Sharing the kinetic energy among the terms of the potential ln r + 10r + r³ in two dimensions

In the continuum in two dimensions, H = −∇² + V(r) (ħ = 1, mass ½), with V(r) = ln r + 10r + r³. Bound the lowest level E for |m| = 1, |m| = 2 and |m| = 4 by splitting H into three one-term problems. Errors, in brackets, are relative to the kinetic energy.

Bounds are rounded outwards (lower ones down, upper ones up), and the scaled levels ε are rounded down. Errors come from the printed numbers.

Give each term a share x of T = −∇². The lowest level of a sum is at least the sum of the lowest levels, which by scaling are [ε − ½ ln(1/x)] for ln r, 10^(2/3) x^(1/3) ε for 10r and x^(3/5) ε for r³. Each ε is the level for coefficients of unit size. It depends on λ, where the centrifugal term is (λ² − ¼)/r². Validated node counts bound ε from below. The best shares make ⟨T⟩ equal in the pieces' own ground states. Next, λ²/r² can have its own shares y, so that a piece's kinetic part is proportional to x(−d²/dr² − 1/(4r²)) + yλ²/r², and its own λ is λ√(y/x). The best y make the pieces agree on ⟨1/r²⟩ too. Moments are uncertified, as is a piece's slack, which is its energy in the true state minus its lowest level. Errors are measured from the middle of the true level's interval.

For |m| = 1, λ = 1, and the true level has 13.930162 < E < 13.930163, ⟨T⟩ ≈ 5.57 and ⟨1/r²⟩ ≈ 2.92. With ε = 1.38618, 2.87209 and 4.78991, equal shares give 0.837 + 9.243 + 2.478, or E ≥ 12.55 (25%), and ⟨T⟩ ≈ 1.50, 9.24 and 4.46. Shares 0.0901, 0.7169 and 0.193 give 0.1828 + 11.9312 + 1.7851, or E ≥ 13.899 (0.56%), with ⟨T⟩ ≈ 5.55, 5.55 and 5.55, and ⟨1/r²⟩ ≈ 3.22, 2.95 and 2.65. With both kinds of share:
term | x | y | own λ | ε | level | ⟨1/r²⟩ | share of slack
ln r | 0.069 | 0.109 | 1.2569 | 1.52518 | 0.1884 | 2.91 | 22%
10r | 0.701 | 0.731 | 1.0212 | 2.89361 | 11.9311 | 2.92 | 14%
r³ | 0.23 | 0.16 | 0.83406 | 4.33791 | 1.7960 | 2.92 | 64%
This sums to E ≥ 13.915 (0.27%), so y removes 51% of the error. The radial function r exp(−½(r/b)²) has ⟨H⟩ ≈ 2/b² + 0.211392 + ln b + 13.2934b + 3.32335b³. At b = 0.6 that is 5.55556 − 0.29943 + 7.97604 + 0.71784, so E ≤ 13.951 (0.37%). The radial function r exp(−½(r/b)^1.8) has ⟨H⟩ ≈ 1.6131315/b² + 0.309415 + ln b + 14.754253b + 4.68693b³. At b = 0.538 that is 5.573208 − 0.310482 + 7.937788 + 0.729853, so E ≤ 13.93037 (0.0037%).

For |m| = 2, λ = 2, and the true level has 19.46481 < E < 19.46482, ⟨T⟩ ≈ 7.77 and ⟨1/r²⟩ ≈ 1.33. With ε = 1.84437, 3.8175 and 7.64711, equal shares give 1.295 + 12.286 + 3.956, or E ≥ 17.53 (25%), and ⟨T⟩ ≈ 1.50, 12.3 and 7.12. Shares 0.0645, 0.6655 and 0.27 give 0.4738 + 15.4702 + 3.4859, or E ≥ 19.429 (0.46%), with ⟨T⟩ ≈ 7.75, 7.75 and 7.75, and ⟨1/r²⟩ ≈ 1.43, 1.35 and 1.25. With both kinds of share:
term | x | y | own λ | ε | level | ⟨1/r²⟩
ln r | 0.044 | 0.0738 | 2.5902 | 2.04096 | 0.47918 | 1.33
10r | 0.616 | 0.6862 | 2.1109 | 3.91502 | 15.46183 | 1.33
r³ | 0.34 | 0.24 | 1.6803 | 6.71097 | 3.51296 | 1.33
This sums to E ≥ 19.453 (0.15%), so y removes 67% of the error. The radial function r² exp(−½(r/b)^1.9) has ⟨H⟩ ≈ 2.662533/b² + 0.517524 + ln b + 17.61221b + 6.99957b³. At b = 0.586 that is 7.75354 − 0.01691 + 10.32076 + 1.40852, so E ≤ 19.4660 (0.015%).

For |m| = 4, λ = 4, and the true level has 29.613119 < E < 29.613120, ⟨T⟩ ≈ 12.2 and ⟨1/r²⟩ ≈ 0.615. With ε = 2.39627, 5.42902 and 13.8888, equal shares give 1.85 + 17.47 + 7.18, or E ≥ 26.5 (26%), and ⟨T⟩ ≈ 1.50, 17.5 and 12.9. Shares 0.041, 0.572 and 0.387 give 0.7992 + 20.9180 + 7.8576, or E ≥ 29.574 (0.32%), with ⟨T⟩ ≈ 12.2, 12.2 and 12.2, and ⟨1/r²⟩ ≈ 0.647, 0.626 and 0.596. With both kinds of share:
term | x | y | own λ | ε | level | ⟨1/r²⟩
ln r | 0.025 | 0.0448 | 5.3546 | 2.64894 | 0.80450 | 0.616
10r | 0.485 | 0.5912 | 4.4163 | 5.73405 | 20.91103 | 0.615
r³ | 0.49 | 0.364 | 3.4476 | 12.106 | 7.89075 | 0.615
This sums to E ≥ 29.6062 (0.057%), so y removes 82% of the error. The radial function r⁴ exp(−½(r/b)^1.9) has ⟨H⟩ ≈ 4.332462/b² + 0.8224913 + ln b + 23.407215b + 14.932768b³. At b = 0.596 that is 12.196697 + 0.304977 + 13.950700 + 3.161397, so E ≤ 29.61378 (0.0054%).